A ground-state bootstrap for a spin-½ chain with XXX, XZ and YY terms

Each site n ∈ ℤ has a spin ½, with Pauli matrices Xₙ, Yₙ, Zₙ, and

H = Σₙ [XₙXₙ₊₁Xₙ₊₂ − 0.5 XₙZₙ₊₁ + 0.75 YₙYₙ₊₁].

Without a trial state, bound ⟨ZₙZₙ₊₁⟩ and the energy per site, e, in every translation-invariant ground state.

Bounds are rounded outwards (lower ones down, upper ones up). Widths and percentages come from the printed bounds.

A ground state is stationary and no local operator A can lower its energy, so ⟨[H, A]⟩ = 0 and ⟨A†[H, A]⟩ ≥ 0. Here

[H, Xₙ] = 2i(−0.5Xₙ₋₁Yₙ − 0.75Yₙ₋₁Zₙ − 0.75ZₙYₙ₊₁),
[H, Yₙ] = 2i(0.5Xₙ₋₁Xₙ − 0.5ZₙZₙ₊₁ + Xₙ₋₂Xₙ₋₁Zₙ + Xₙ₋₁ZₙXₙ₊₁ + ZₙXₙ₊₁Xₙ₊₂),
[H, Zₙ] = 2i(0.75Yₙ₋₁Xₙ + 0.75XₙYₙ₊₁ + 0.5YₙZₙ₊₁ − Xₙ₋₂Xₙ₋₁Yₙ − Xₙ₋₁YₙXₙ₊₁ − YₙXₙ₊₁Xₙ₊₂).

A semidefinite program over locally translation-invariant density matrices on four spins gives only ⟨ZₙZₙ₊₁⟩ ≥ −1. Each line adds one equation, or the real part of one inequality, rescaled and with its strings translated to the origin. It was picked for its gain and brevity, from up to 12 violated ones tried at that step. Its value at the previous optimum and the program's new bound follow.
- A = 2X₁ + X₂ + iZ₁Y₂: ⟨3X₁X₂ − 6X₁Z₂ + 18Y₁Y₂ − 6Z₁Z₂ + 6Y₁Y₃ + 4X₁X₂X₃⟩ ≤ −6 (was 6.00), and now ⟨ZₙZₙ₊₁⟩ ≥ −0.812.
- A = Y₁: ⟨X₁X₂ − Z₁Z₂ + 2X₁X₂Z₃ + 2X₁Z₂X₃ + 2Z₁X₂X₃⟩ = 0 (was 0.22), and now ⟨ZₙZₙ₊₁⟩ ≥ −0.796.
- A = X₁Y₂X₃: ⟨4Z₁ + 2X₁X₂ − 3X₁Z₃ − 3Z₁X₃ + 4X₁Z₂X₄ + 4X₁Z₃X₄ − 2X₁Y₂Y₃X₄ − 3X₁Y₂Z₃Y₄ − 3Y₁Z₂Y₃X₄⟩ = 0 (was −0.77), and now ⟨ZₙZₙ₊₁⟩ ≥ −0.792.
- A = Z₁Y₂: ⟨3X₁ + 3Y₁X₂Y₃ − 2Z₁Z₂Z₃ − 4X₁X₂Y₃Y₄ + 4Z₁Z₂X₃X₄⟩ = 0 (was 0.67), and now ⟨ZₙZₙ₊₁⟩ ≥ −0.789.

Starting afresh from ⟨ZₙZₙ₊₁⟩ ≤ 1:
- A = 2X₁ − X₂ + iZ₁Y₂: ⟨3X₁X₂ + 6X₁Z₂ − 18Y₁Y₂ − 6Z₁Z₂ − 6Y₁Y₃ − 4X₁X₂X₃⟩ ≥ 6 (was −6.00), and now ⟨ZₙZₙ₊₁⟩ ≤ 0.820.
- A = Z₁Y₂: ⟨3X₁ + 3Y₁X₂Y₃ − 2Z₁Z₂Z₃ − 4X₁X₂Y₃Y₄ + 4Z₁Z₂X₃X₄⟩ = 0 (was 4.93), and now ⟨ZₙZₙ₊₁⟩ ≤ 0.695.
- A = X₁Y₂X₃: ⟨4Z₁ + 2X₁X₂ − 3X₁Z₃ − 3Z₁X₃ + 4X₁Z₂X₄ + 4X₁Z₃X₄ − 2X₁Y₂Y₃X₄ − 3X₁Y₂Z₃Y₄ − 3Y₁Z₂Y₃X₄⟩ = 0 (was 2.04), and now ⟨ZₙZₙ₊₁⟩ ≤ 0.689.
- A = Y₁Z₂: ⟨3X₁ − 2Z₁ + 2X₁X₂Z₃ + 3Y₁X₂Y₃ + 2Y₁Y₂Z₃ + 4X₁X₂Z₃Z₄ − 4Y₁Y₂X₃X₄⟩ = 0 (was 0.56), and now ⟨ZₙZₙ₊₁⟩ ≤ 0.685.

Starting afresh from e ≤ 1.306:
- A = 2Z₁ − X₂ − iX₁Y₂: ⟨14X₁Z₂ − 22Y₁Y₂ + 7Z₁X₂ − 6Y₁Y₃ − 30X₁X₂X₃ + 8X₁Z₂Z₃ + 8Z₁Z₂X₃⟩ ≥ 8 (was −49.45), and now e ≤ 0.104.
- A = X₁ + iZ₁Y₂: ⟨2X₁Z₂ − 6Y₁Y₂ − 3Y₁Y₃ − 4X₁X₂X₃⟩ ≥ 3 (was −1.10), and now e ≤ −0.024.
- A = Y₁ + iX₁X₂ + iZ₁Z₂: ⟨3X₁Z₂ − 2Y₁Y₂ − Z₁X₂ + X₁X₃ + 3Y₁Y₃ − 5X₁X₂X₃ + 2X₁X₂Z₄⟩ ≥ 1 (was −3.36), and now e ≤ −0.215.

The state may be averaged over complex conjugation and over the Pauli strings that commute with H, which settles many equations. With the remaining ones that fit the window (for single strings A within it), and the inequalities of all A on k adjacent spins, the bounds are as follows. Widths are those of e, relative to the estimate |e| ≈ 1.19293 from the trial state below.

spins | k | equations | ⟨ZₙZₙ₊₁⟩ | e | width / |e| | time
3 | 1 | 1 | −0.977 to 0.978 | −1.751 to 0.001 | 147% | 0.07 s
4 | 2 | 6 | −0.634 to 0.521 | −1.292 to −0.417 | 73% | 0.1 s
5 | 3 | 28 | −0.430 to 0.385 | −1.290 to −0.690 | 50% | 1 s
6 | 3 | 120 | −0.375 to 0.363 | −1.290 to −0.720 | 48% | 25 s

A matrix-product state of bond dimension 32 has ⟨ZₙZₙ₊₁⟩ = −0.1292 and proves e ≤ −1.19293. On five spins:

conditions | ⟨ZₙZₙ₊₁⟩
equations only | −0.802 to 0.938
equations, k = 1 | −0.801 to 0.936
equations, k = 2 | −0.519 to 0.471
equations, k = 3 | −0.430 to 0.385
e ≤ −1.19293 only | −0.463 to 0.425
equations, k = 3, e ≤ −1.19293 | −0.343 to 0.355

On five spins positivity alone gives e ≥ −1.290, and commutators add nothing to these digits. Without a trial state, the best bounds are −0.375 ≤ ⟨ZₙZₙ₊₁⟩ ≤ 0.363 and −1.290 ≤ e ≤ −0.720. They come from the first table's row for six spins. The programs' certificates are not printed.